Completing the square for a cosh-type well in four-dimensional hyperbolic space

(a) A particle in four-dimensional hyperbolic space of curvature −1 has H = −∇² + V with V = (1/2) cosh⁴r − 8 sech²r (ħ²/2m = 1), where r is the distance from a fixed point. E₀ is its lowest energy. Bound E₀ from below by factorizing H, and from above by a trial state.
(b) As in (a), with V = 4 cosh⁴r − 8 sech²r.

Bounds are rounded outwards (lower ones down, upper ones up). Gaps, and the percentages by which bounds miss, come from the rounded numbers as printed.

(a) The ground state has no node, so work among radial states. Here ∇²ψ = ψ″ + 3ψ′ coth r, with weight sinh³r. Put y = sech²r ∈ (0, 1], so that y′ = −2y tanh r, tanh²r = 1 − y and V = 1/(2y²) − 8y.

For real W(r), integrating ‖ψ′ + Wψ‖² by parts gives H = A†A + U, with A = d/dr + W and U = V + div W − W², where div W = W′ + 3W coth r. As A†A ≥ 0, E₀ ≥ inf U, and a number lies under U if the difference can be written with no negative term.

With W = a tanh r, U = 1/(2y²) + 3a − a² + (a² + a − 8)y, and inf U is largest near a = 3.52. For W = (7/2) tanh r,
  div W = 21/2 + 7y/2 and W² = 49/4 − 49y/4
  U = 1/(2y²) − 7/4 + 31y/4
  y²(U − 4) = 1/2 − 23y²/4 + 31y³/4 = (y − 1/2)²(2 + 31y/4) + y/16 ≥ 0
so E₀ ≥ 4.

Upper bound. The mean energy of any trial state is at least E₀. The state ψ = (sech r)^a has ⟨yⁿ⁺¹⟩/⟨yⁿ⟩ = (2a + 2n − 3)/(2a + 2n + 1), and kinetic energy 4a²/(2a + 1). So ⟨H⟩ = 4a²/(2a + 1) + (2a − 1)(2a − 3)/(2(2a − 7)(2a − 5)) − 8(2a − 3)/(2a + 1), which has a minimum near a = 4.87, and a = 5 gives E₀ ≤ 100/11 + 21/10 − 56/11 = 61/10 = 6.1.

A more flexible state does better. Take ψ = (1 − 2y/3)φ with φ = (sech r)^(11/2), so that ψ′/φ = (5y − 11/2) tanh r. Averaging over the normalized φ², ⟨yⁿ⁺¹⟩/⟨yⁿ⟩ = (n + 4)/(n + 6), so ⟨1/y²⟩ = 10/3, ⟨1/y⟩ = 5/3, ⟨y⟩ = 2/3, ⟨y²⟩ = 10/21 and ⟨y³⟩ = 5/14. Then
  norm = ⟨1 − 4y/3 + 4y²/9⟩ = 1 − 8/9 + 40/189 = 61/189
  kinetic = ⟨121/4 − 341y/4 + 80y² − 25y³⟩ = 121/4 − 341/6 + 800/21 − 125/14 = 31/12
  potential = ⟨1/(2y²) − 2/(3y) + 2/9 − 8y + 32y²/3 − 32y³/9⟩ = 5/3 − 10/9 + 2/9 − 16/3 + 320/63 − 80/63 = −47/63
and E₀ ≤ (31/12 − 47/63)/(61/189) = 1389/244 < 5.70.

So 4.00 ≤ E₀ ≤ 5.70, a gap of 13% of the zero-point energy (13.0). Numerically (uncertified) E₀ ≈ 5.504. On the same scale the lower bound misses it by 12%, and the upper bounds 6.10 and 5.70 by 4.6% and 1.5%. In the numerical state, ⟨A†A⟩ makes up 31% of E₀ − 4 and ⟨U − 4⟩ the other 69%.

(b) Put y = sech²r ∈ (0, 1], so that y′ = −2y tanh r, tanh²r = 1 − y and V = 4/y² − 8y.

With W = a tanh r, U = 4/y² + 3a − a² + (a² + a − 8)y, and inf U is largest near a = 5.46. For W = 5 tanh r,
  div W = 15 + 5y and W² = 25 − 25y
  U = 4/y² − 10 + 22y
  y²(U − 40/3) = 4 − 70y²/3 + 22y³ = 22y(y − 2/3)² + 6(y − 22/27)² + 4/243 ≥ 0
so E₀ ≥ 40/3 > 13.333.

With W = (a/y + b) tanh r, U = (4 − a²)/y² + (a² − 2ab + 5a)/y + 2ab − b² − a + 3b + (b² + b − 8)y, and inf U is largest near a = 2.00 and b = 3.01. For W = (2/y + 3) tanh r,
  div W = 10/y + 7 + 3y and W² = 4/y² + 8/y − 3 − 9y
  U = 2/y + 10 + 4y
  y(U − 313/20) = 2 − 113y/20 + 4y² = 4(y − 113/160)² + 31/6400 ≥ 0
so E₀ ≥ 313/20 = 15.65.

Upper bound. The state ψ = (sech r)^a has ⟨yⁿ⁺¹⟩/⟨yⁿ⟩ = (2a + 2n − 3)/(2a + 2n + 1), and kinetic energy 4a²/(2a + 1). So ⟨H⟩ = 4a²/(2a + 1) + 4(2a − 1)(2a − 3)/((2a − 7)(2a − 5)) − 8(2a − 3)/(2a + 1), which has a minimum near a = 6.87, and a = 7 gives E₀ ≤ 196/15 + 572/63 − 88/15 = 5128/315 < 16.280.

A more flexible state does better. Take ψ = (1 − 3y/4)φ with φ = (sech r)^(17/2), so that ψ′/φ = (63y/8 − 17/2) tanh r. Averaging over the normalized φ², ⟨yⁿ⁺¹⟩/⟨yⁿ⟩ = (n + 7)/(n + 9), so ⟨1/y²⟩ = 28/15, ⟨1/y⟩ = 4/3, ⟨y⟩ = 7/9, ⟨y²⟩ = 28/45 and ⟨y³⟩ = 28/55. Then
  norm = ⟨1 − 3y/2 + 9y²/16⟩ = 1 − 7/6 + 7/20 = 11/60
  kinetic = ⟨289/4 − 1649y/8 + 12537y²/64 − 3969y³/64⟩ = 289/4 − 11543/72 + 9751/80 − 27783/880 = 1112/495
  potential = ⟨4/y² − 6/y + 9/4 − 8y + 12y² − 9y³/2⟩ = 112/15 − 8 + 9/4 − 56/9 + 112/15 − 126/55 = 1327/1980
and E₀ ≤ (1112/495 + 1327/1980)/(11/60) = 175/11 < 15.910.

So 15.650 ≤ E₀ ≤ 15.910, a gap of 1.3% of the zero-point energy (19.8). Numerically (uncertified) E₀ ≈ 15.8078. On the same scale the lower bounds 13.333 and 15.650 miss it by 12% and 0.80%, and the upper bounds 16.280 and 15.910 by 2.4% and 0.52%. In the numerical state, and for the last W, ⟨A†A⟩ makes up 1% of E₀ − 313/20 and ⟨U − 313/20⟩ the other 99%.